Ising model on the square-kagome lattice, with J₁, J₂ and J₃

The infinite square-kagome lattice has sites (−1,−1), (1,−1), (−1,1), (1,1) of type A and (3,0), (0,3) of type B, repeated with periods (6,0) and (0,6), with metric R² = x² + y². Each site has a spin σ = ±1, and H = Σ J σᵢσⱼ, counting each pair once, with couplings labelled by symmetry class.

class | R² | example | pairs per site
1 | 4 | (−1,1) to (1,1), A–A | 2/3
2 | 5 | (1,1) to (3,0), A–B | 4/3
3 | 8 | (−1,−1) to (1,1), A–A | 1/3

Bound the ground-state energy per site, E₀, for (J₁, J₂, J₃) = (6, −3, 4), (3, −1, 1) and (3, 2, 2).

With spatial averages C = ⟨σᵢσⱼ⟩, the energy per site is E = (2/3)J₁C₁ + (4/3)J₂C₂ + (1/3)J₃C₃. An inequality that holds in every state of a small cluster can be averaged over all the cluster's symmetry images. That makes it a linear constraint on these moments in any configuration, periodic or not. Below, a, b, c, … are the values on a cluster's sites, in order, and brackets give the classes of their pairs. Each step adds a constraint that the last optimum violates, and minimizes E again. The steps were picked from a wider search, with the final certificate known.

For (6, −3, 4), E = 4C₁ − 4C₂ + (4/3)C₃. Term by term, E ≥ −28/3 at the moments (C₁, C₂, C₃) = (−1, 1, −1).
On the triangle a (1,−1), b (3,0), c (1,1) [ac in class 1; ab, bc in 2], ⟨(a−b+c)²⟩ = 3 + 2C₁ − 4C₂ ≥ 1, as the sum is odd, so L₁ = 1 + C₁ − 2C₂ ≥ 0. It was −2 at the last optimum; now linear programming gives E ≥ −16/3 at (−1, 0, −1).
On the right triangle a (1,−1), b (−1,1), c (1,1) [ac, bc in 1; ab in 3], (a+b+c)² ≥ 1 gives L₂ = 1 + 2C₁ + C₃ ≥ 0. It was −2; now E ≥ −10/3 at (0, 1/2, −1).
The certificate is E + 10/3 = 2L₁ + L₂ + (1/3)(1 + C₃), in which no term is negative. From above, a search of periodic cells suggests σ = −1 only at (0,−3), (1,−1), (3,0), (1,1), (5,1), (1,7), with periods (6,6), (6,−6) (12-site cell). Per cell 4 of 8, 4 of 16 and 4 of 4 pairs are antiparallel, which matches the optimum, so E₀ = −10/3.
Relative to the ordering energy (a uniformly random configuration’s energy minus this one’s), 10/3, the gap went 180%, 60%, 0, and dropping one constraint reopens it to 100% (L₁) or 60% (L₂). For general couplings the multipliers are −2J₂/3 on L₁, (J₁ + J₂)/3 on L₂ and (J₃ − J₁ − J₂)/3 on (1 + C₃). Varying J₂ alone, the proof holds for −6 ≤ J₂ ≤ −2. Above −2 the structure is beaten by σ = +1 only where x − y ≡ 1, 2 mod 3 (6-site cell), with moments (−1, 0, 1).

For (3, −1, 1), E = 2C₁ − (4/3)C₂ + (1/3)C₃. With L₁ and L₂, E ≥ −5/3 at (−1, 0, 1).
The certificate is E + 5/3 = (2/3)L₁ + (1/3)L₂ + (2/3)(1 + C₁). Take σ = +1 only where x − y ≡ 1, 2 mod 3 (6-site cell). Per cell 4 of 4, 4 of 8 and 0 of 2 pairs are antiparallel, which matches the optimum, so E₀ = −5/3.
Relative to the ordering energy, 5/3, dropping one constraint reopens the gap to 80% (L₁) or 40% (L₂). In this structure (0,3) and (3,0) and their periodic copies can each change at no cost, and no two share a term, so the residual entropy is at least (1/3) ln 2 per site.

For (3, 2, 2), E = 2C₁ + (8/3)C₂ + (2/3)C₃. With L₁ and L₂, E ≥ −4 at (−1, −1, 1).
On the sites of L₁, (a+b+c)² ≥ 1 gives L₃ = 1 + C₁ + 2C₂ ≥ 0. It was −2; now E ≥ −2 at (0, −1/2, −1).
The certificate is E + 2 = (1/3)L₂ + (4/3)L₃ + (1/3)(1 + C₃). Take σ = −1 only at (1,−1), (−3,0), (1,1), (5,1), (−1,5), with periods (6,6), (6,−6) (12-site cell). Per cell 4 of 8, 12 of 16 and 4 of 4 pairs are antiparallel, which matches the optimum, so E₀ = −2.
Relative to the ordering energy, 2, the gap went 100%, 0, and dropping one constraint reopens it to 33% (L₂) or 100% (L₃). For general couplings the multipliers are (J₁ − J₂)/3 on L₂, 2J₂/3 on L₃ and (J₂ + J₃ − J₁)/3 on (1 + C₃). Varying J₃ alone, the proof holds for J₃ ≥ 1. Below 1 the structure is beaten by σ = +1 only where x − y ≡ 1, 2 mod 3 (6-site cell), with moments (−1, 0, 1).

The searches whose results were kept took 0.3 s.